Six strictly correlated electrons in a harmonic wire

On a continuous line, ρ is the density of oscillator levels of unit length, occupied by 2 in n = 0, 1 in n = 1, 1 in n = 2, 1 in n = 3 and 1 in n = 4. Pairs at distance d repel with w = 1/(d + 1). V is the least mean repulsion of any plan, a joint distribution of the six positions with density ρ.

Bounds on the repulsion are rounded outwards (lower ones down, upper ones up). Gaps come from the printed numbers.

Let N(x) be the mean number to the left of x. For falling, convex w, Seidl's plan is optimal (Colombo, De Pascale and Di Marino): draw t uniformly from (0, 1), and put the electrons where N(x) = t, t + 1, t + 2, t + 3, t + 4 and t + 5. It keeps the count in every interval as steady as whole numbers allow. Here the electrons' territories meet at x = −1.57, −0.68, 0.00, 0.68 and 1.57.

To bound its energy, cut t into K equal slices. Since w is convex, a pair's mean repulsion in a slice is at least w at its mean distance (Jensen), and at most the chord of w there, drawn across all distances that the positions' ranges allow (w at the least, if they are unbounded). For K = 5, with the chords from unrounded positions:
t | ranges of the positions | mean positions | repulsion ≥ | ≤
0 to 0.2 | −∞ to −2.59, −1.57 to −1.35, −0.68 to −0.53, 0.00 to 0.12, 0.68 to 0.83, 1.57 to 1.81 | −2.884, −1.459, −0.602, 0.062, 0.753, 1.689 | 5.671 | 5.881
0.2 to 0.4 | −2.59 to −2.28, −1.35 to −1.16, −0.53 to −0.39, 0.12 to 0.25, 0.83 to 0.99, 1.81 to 2.04 | −2.426, −1.253, −0.456, 0.187, 0.910, 1.926 | 5.781 | 5.817
0.4 to 0.6 | −2.28 to −2.04, −1.16 to −0.99, −0.39 to −0.25, 0.25 to 0.39, 0.99 to 1.16, 2.04 to 2.28 | −2.1619, −1.0736, −0.3179, 0.3179, 1.0736, 2.1619 | 5.800 | 5.833
0.6 to 0.8 | −2.04 to −1.81, −0.99 to −0.83, −0.25 to −0.12, 0.39 to 0.53, 1.16 to 1.35, 2.28 to 2.59 | −1.926, −0.910, −0.187, 0.456, 1.253, 2.426 | 5.781 | 5.817
0.8 to 1 | −1.81 to −1.57, −0.83 to −0.68, −0.12 to 0.00, 0.53 to 0.68, 1.35 to 1.57, 2.59 to ∞ | −1.689, −0.753, −0.062, 0.602, 1.459, 2.884 | 5.671 | 5.881

Averaging over the slices, with the last upper bound standing for V in gap/V:
K | V ≥ | V ≤ | gap/V | time
1 | 5.72 | 8.09 | 41% | 0.04 s
2 | 5.73 | 6.28 | 9.6% | 0.07 s
5 | 5.7408 | 5.8458 | 1.8% | 0.2 s
20 | 5.7431 | 5.7549 | 0.21% | 0.6 s
100 | 5.74348 | 5.74479 | 0.023% | 3 s
500 | 5.743526 | 5.743709 | 0.0032% | 14 s

The dual certificate is the Kantorovich potential u, whose slope at x is the leftward force from the other electrons when one is at x. With u(−∞) = 0, uncertified and from unrounded positions:
x | ρ | N(x) | the others | u′ | u
−3 | 0.20 | 0.053 | −1.5, −0.6, 0.0, 0.7, 1.6 | 0.39 | 1.35
−2.5 | 0.61 | 0.249 | −1.3, −0.5, 0.2, 0.9, 1.9 | 0.48 | 1.57
−2 | 0.86 | 0.637 | −1.0, −0.2, 0.4, 1.2, 2.3 | 0.55 | 1.83
−1.5 | 0.89 | 1.062 | −3.0, −0.6, 0.0, 0.7, 1.6 | 0.43 | 2.11
−1 | 1.2 | 1.587 | −2.1, −0.3, 0.4, 1.1, 2.3 | 0.43 | 2.32
−0.5 | 1.4 | 2.238 | −2.5, −1.3, 0.1, 0.9, 1.9 | 0.22 | 2.50
0.5 | 1.4 | 3.762 | −1.9, −0.9, −0.1, 1.3, 2.5 | −0.22 | 2.50
1 | 1.2 | 4.413 | −2.3, −1.1, −0.4, 0.3, 2.1 | −0.43 | 2.32
1.5 | 0.89 | 4.938 | −1.6, −0.7, 0.0, 0.6, 3.0 | −0.43 | 2.11
2 | 0.86 | 5.363 | −2.3, −1.2, −0.4, 0.2, 1.0 | −0.55 | 1.83
2.5 | 0.61 | 5.751 | −1.9, −0.9, −0.2, 0.5, 1.3 | −0.48 | 1.57
3 | 0.20 | 5.947 | −1.6, −0.7, 0.0, 0.6, 1.5 | −0.39 | 1.35